Ground-state bootstrap of coupled anharmonic modes

On the whole of ℝ², with ħ = 1, H = ½(p_x² + p_y²) + V and
  V = 0.5x² + 0.5x⁴ − 2y² + 0.5y⁴ + 0.5xy + 0.25y³.
Bound the ground energy E₀ on both sides.

Bounds, including derived ones, are rounded outwards (lower ones down, upper ones up). Widths, growth factors and percentages come from the printed numbers, and keep two significant digits.

The partial derivatives of V are
  V_x = 2x³ + x + 0.5y
  V_y = 2y³ + 0.75y² + 0.5x − 4y
Stationarity, ⟨[H, O]⟩ = 0, gives
  O = xp_x: ⟨p_x²⟩ = 2⟨x⁴⟩ + ⟨x²⟩ + 0.5⟨xy⟩
  O = yp_y: ⟨p_y²⟩ = 2⟨y⁴⟩ + 0.75⟨y³⟩ + 0.5⟨xy⟩ − 4⟨y²⟩
  O = p_x: 2⟨x³⟩ + ⟨x⟩ + 0.5⟨y⟩ = 0
  O = p_y: 2⟨y³⟩ + 0.75⟨y²⟩ + 0.5⟨x⟩ − 4⟨y⟩ = 0
So E₀ = ⟨ε⟩, with ε = 1.5x⁴ + 1.5y⁴ + 0.625y³ + x² + xy − 4y².

Every state has ⟨O†O⟩ ≥ 0, and the ground state also has ⟨O†[H, O]⟩ ≥ 0, as O cannot lower its energy. For O = ∂_x + W, with a polynomial W, these are ⟨P⟩ ≥ 0 and ⟨N⟩ ≥ 0, where
  P = xV_x + W² − W_x, N = ½V_xx − 2WV_x + 0.5|∇W|², and likewise in the other variables.

From below:
  O = ∂_x − 0.2 + 1.4x + 0.3y + 0.1y²: P₁ = 2x⁴ + 0.01y⁴ + 0.28xy² + 0.06y³ + 2.96x² + 1.34xy + 0.05y² − 0.56x − 0.12y − 1.36
  O = ∂_y + 1.1 + 0.3x + 0.1y − 0.5y²: P₂ = 2.25y⁴ − 0.3xy² + 0.65y³ + 0.09x² + 0.56xy − 5.09y² + 0.66x + 1.22y + 1.11
  ε − 0.5P₁ − 0.5P₂ = 0.5x⁴ + 0.37y⁴ + 0.01xy² + 0.27y³ − 0.525x² + 0.05xy − 1.48y² − 0.05x − 0.55y + 0.125
This equals −1.7 + vᵀGv, where the positive pivots of G's Gaussian elimination show that it is a sum of squares:
  v = (y², x², y, x, 1), G = [0.37, 0, 0.135, 0.005, −0.77; 0, 0.5, 0, 0, −0.3; 0.135, 0, 0.06, 0.025, −0.275; 0.005, 0, 0.025, 0.075, −0.025; −0.77, −0.3, −0.275, −0.025, 1.825], pivots ≈ 0.37, 0.50, 0.011, 0.025, 0.0091
Hence E₀ ≥ −1.7.

From above:
  O = ∂_x + 2x: N₃ = −8x⁴ − x² − 2xy + 2.5
  O = ∂_y + 1.5y: N₄ = −6y⁴ − 2.25y³ − 1.5xy + 15y² + 0.75y − 0.875
  −ε − 0.29N₃ − 0.26N₄ + 0.02V_x − 0.03V_y = 0.82x⁴ + 0.06y⁴ + 0.04x³ − 0.1y³ − 0.71x² − 0.03xy + 0.0775y² + 0.005x − 0.065y − 0.4975
This equals −0.74 + vᵀGv:
  v = (y², x², y, x, 1), G = [0.06, 0, −0.05, 0, −0.006; 0, 0.82, 0, 0.02, −0.36; −0.05, 0, 0.0895, −0.015, −0.0325; 0, 0.02, −0.015, 0.01, 0.0025; −0.006, −0.36, −0.0325, 0.0025, 0.2425], pivots ≈ 0.060, 0.82, 0.048, 0.0048, 0.054
Hence E₀ ≤ 0.74.

Give weight 1 to x and y and weight 2 to each momentum. Both conditions, for all O up to a total weight, and stationarity, for products of two such O, form a semidefinite program in the moments. Its least and greatest ⟨H⟩ bound E₀, and its duals are checked exactly. The width between the bounds is relative to the zero-point energy, E₀ − min V ≈ 2.24.

constraints | free moments | lower | upper | width | seconds
⟨V⟩ with position moments only | 14 | −3.1197 | none | — | 0.01
weight 2, without ⟨O†[H, O]⟩ ≥ 0 | 11 | −1.62 | none | — | 0.02
weight 2 (8 operators) | 17 | −1.62 | 0.63 | 1.0 | 0.02
weight 3 (16 operators) | 35 | −0.929 | 0.33 | 0.56 | 0.08
weight 4 (30 operators) | 52 | −0.87897 | −0.05 | 0.37 | 0.3
weight 5 (50 operators) | 85 | −0.878051 | −0.87760 | 2.0×10⁻⁴ | 2
weight 6 (80 operators) | 115 | −0.87802703 | −0.87802643 | 2.7×10⁻⁷ | 12

Trial states give E₀ ≤ −0.8736 (Hartree product) and E₀ ≤ −0.87802689 (44 oscillator states a variable). The bootstrap's upper bound passes the first at weight 5.

With constraints left out at weight 5, each bound's distance from the opposite end of the best interval, [−0.87802703, −0.87802689], grows by the factor in brackets:

restriction | lower | upper
momenta appear in no product | −0.894 (×660) | 0.44 (×3100)
no O above weight 2 mixes variables | −0.87814 (×4.7) | −0.831 (×110)
⟨O†O⟩ only without momenta | −0.87852 (×20) | −0.77 (×250)
⟨O†[H, O]⟩ ≥ 0 only to weight 4, stationarity kept | −0.87897 (×39) | −0.05 (×1900)
no O of weight 5 acts on y | −0.87876 (×30) | −0.08 (×1900)

The same constraints bound other means. The further columns are uncertified.

mean of | certified at weight 5 | a loose optimum at weight 2, without ⟨O†[H, O]⟩ ≥ 0 | Hartree product state
x | [0.25732, 0.25755] | 0.024 | 0.26
y | [−1.4153, −1.4140] | −0.18 | −1.42
x² | [0.36130, 0.36136] | 0.47 | 0.36
y² | [2.2293, 2.2305] | 2.16 | 2.24
xy | [−0.38248, −0.38221] | −0.47 | −0.37
x⁴ | [0.34805, 0.34813] | 0.22 | 0.35
p_x² | [0.86631, 0.86638] | 0.68 | 0.87

The covariance of x and y is in [−0.01863, −0.01769], so they are anticorrelated. A Gaussian with variances 0.28 and 0.18, centred at (0.25, −1.4), gives E₀ ≤ −0.8180, above the best upper bound by 2.7% of the zero-point energy. The harmonic approximation min V + ½Σω, with min V ≈ −3.120 and ω ≈ 1.62, 3.12, gives −0.75, which is provably too high.